Entropy of the five-colouring problem on the pyrochlore lattice

The infinite pyrochlore lattice has sites A, B, C and D in each cell (x,y,z). The bonds are A–B, A–B(−1,0,0), A–C, A–C(0,−1,0), A–D, A–D(0,0,−1), B–C, B–C(1,−1,0), B–D, B–D(1,0,−1), C–D, C–D(0,1,−1) and their translates, where a bare letter means cell 0. Each site has one of the colours a, b, c, d, e, and δᵢⱼ is 1 for equal colours and 0 otherwise. The Boltzmann weight has a factor (1 − δᵢⱼ) for each bond. Z sums these weights on a box of N sites with free boundaries. Bound p = lim (ln Z)/N, the entropy per site.

Bounds are rounded outwards (lower ones down, upper ones up). Gaps and percentages come from the printed numbers.

Give the states a, b, c, d, e independent probabilities (0, 0, 0, 0, 1) on A; (1, 0, 0, 0, 0) on B; (0, 0, 0, 1, 0) on C; (0, 1/2, 1/2, 0, 0) on D, which breaks no exclusion. No state has an entropy above p, so p ≥ 0.1732.

Order the sites by z, then y, then x, then letter, and write the weight as a product of one factor W per site, which depends on that site and on a few earlier ones, its shield. Summing over the last site turns its W into a number R(shield), and so on backwards, so each site multiplies Z by between min R and max R. Moving a positive factor from some sites in one W to their translates in another leaves p unchanged, and can make R more even. Each site is numbered 0, and its shield 1, 2, … is the first k of its list.
A: B(−1,0,0), C(0,−1,0), D(0,0,−1), D(0,1,−1), C(1,−1,0), D(1,0,−1), D(1,1,−1), D(−1,0,0)
B: A, C(1,−1,0), D(1,0,−1), D(0,1,−1), D(1,1,−1), C(2,−1,0), D(2,0,−1), D(1,−1,0)
C: B, A, D(0,1,−1), D(0,2,−1), D(−1,2,−1), D(1,1,−1), C(−1,0,0), D(−1,1,−1)
D: C, B, A, D(−1,0,0), D(1,−1,0), D(0,−1,0), D(1,1,−1), D(2,−1,0)
Shield states are listed up to permuting the colours. States that break an exclusion within the shield cannot occur, and are left out.

With nothing moved, only the sites that interact with site 0 matter.
A: With the exclusion already obeyed on 1–2, 1–3 and 2–3, W = (1 − δ₀₁)(1 − δ₀₂)(1 − δ₀₃), and R = 2 always.
B: With the exclusion already obeyed on 2–3, W = (1 − δ₀₁)(1 − δ₀₂)(1 − δ₀₃), so R(aab) = R(aba) = 3, R(abc) = 2.
C: With the exclusion already obeyed on 1–2, W = (1 − δ₀₁)(1 − δ₀₂)(1 − δ₀₃), so R(aba) = R(abb) = 3, R(abc) = 2.
D: With the exclusion already obeyed on 1–2, 1–3 and 2–3, W = (1 − δ₀₁)(1 − δ₀₂)(1 − δ₀₃), and R = 2 always.
Hence 2 × 2 × 2 × 2 ≤ e^(4p) ≤ 2 × 3 × 3 × 2, and 0.693 ≤ p ≤ 0.896.

At k = 4, move factors from 1,4 of B to 0,4 of A; 2,3 of C to 0,4 of A and 1,3 of C to 0,4 of B.
A: With the exclusion already obeyed on 1–2, 1–3 and 2–3, W = (1 − δ₀₁)(1 − δ₀₂)(1 − δ₀₃) · (5/6)^δ₀₄ · (3/2)^δ₀₄, so R(abca) = R(abcb) = R(abcc) = 2, R(abcd) = 5/4 + 1 = 9/4.
B: With the exclusion already obeyed on 2–3, W = (1 − δ₀₁)(1 − δ₀₂)(1 − δ₀₃) · (6/5)^δ₁₄ · (3/2)^δ₀₄, so R(aaba) = R(abaa) = 3×6/5 = 18/5, R(aabb) = R(abab) = 3, R(aabc) = R(abac) = 3/2 + 2 = 7/2, R(abca) = 2×6/5 = 12/5, R(abcb) = R(abcc) = 2, R(abcd) = 3/2 + 1 = 5/2.
C: With the exclusion already obeyed on 1–2, W = (1 − δ₀₁)(1 − δ₀₂)(1 − δ₀₃) · (2/3)^(δ₁₃ + δ₂₃), and R = 3×2/3 = 2 always.
D: With the exclusion already obeyed on 1–2, 1–3 and 2–3, W = (1 − δ₀₁)(1 − δ₀₂)(1 − δ₀₃), and R = 2 always.
Hence 2 × 2 × 2 × 2 ≤ e^(4p) ≤ 9/4 × 18/5 × 2 × 2, and 0.693 ≤ p ≤ 0.870.

Next, arbitrary moved factors are optimized for each side separately, the lower one by a local search. The upper bound is then the Markov entropy decomposition, which replaces the entropy per site by that of a site given its shield. Gaps are relative to Δ ≈ 0.775, the midpoint of the best bounds.
k | shield states | p ≥ | p ≤ | gap/Δ | time
3 | 8 | 0.693 | 0.896 | 26% | 0.2 s
4 | 28 | 0.693 | 0.867 | 22% | 0.3 s
5 | 108 | 0.708 | 0.856 | 19% | 1 s
6 | 435 | 0.711 | 0.829 | 15% | 20 s
7 | 1,786 | 0.726 | 0.818 | 12% | 0.4 s
8 | 6,909 | 0.735 | 0.814 | 10% | 2 s

The Bethe approximation, 0.9400, lies 16% of Δ above the best upper bound. At k = 6, the upper bound is 0.896 with nothing moved, no better with one-site factors, 0.841 with pairs, 0.832 with triples and 0.829 with four-site factors, as with all factors.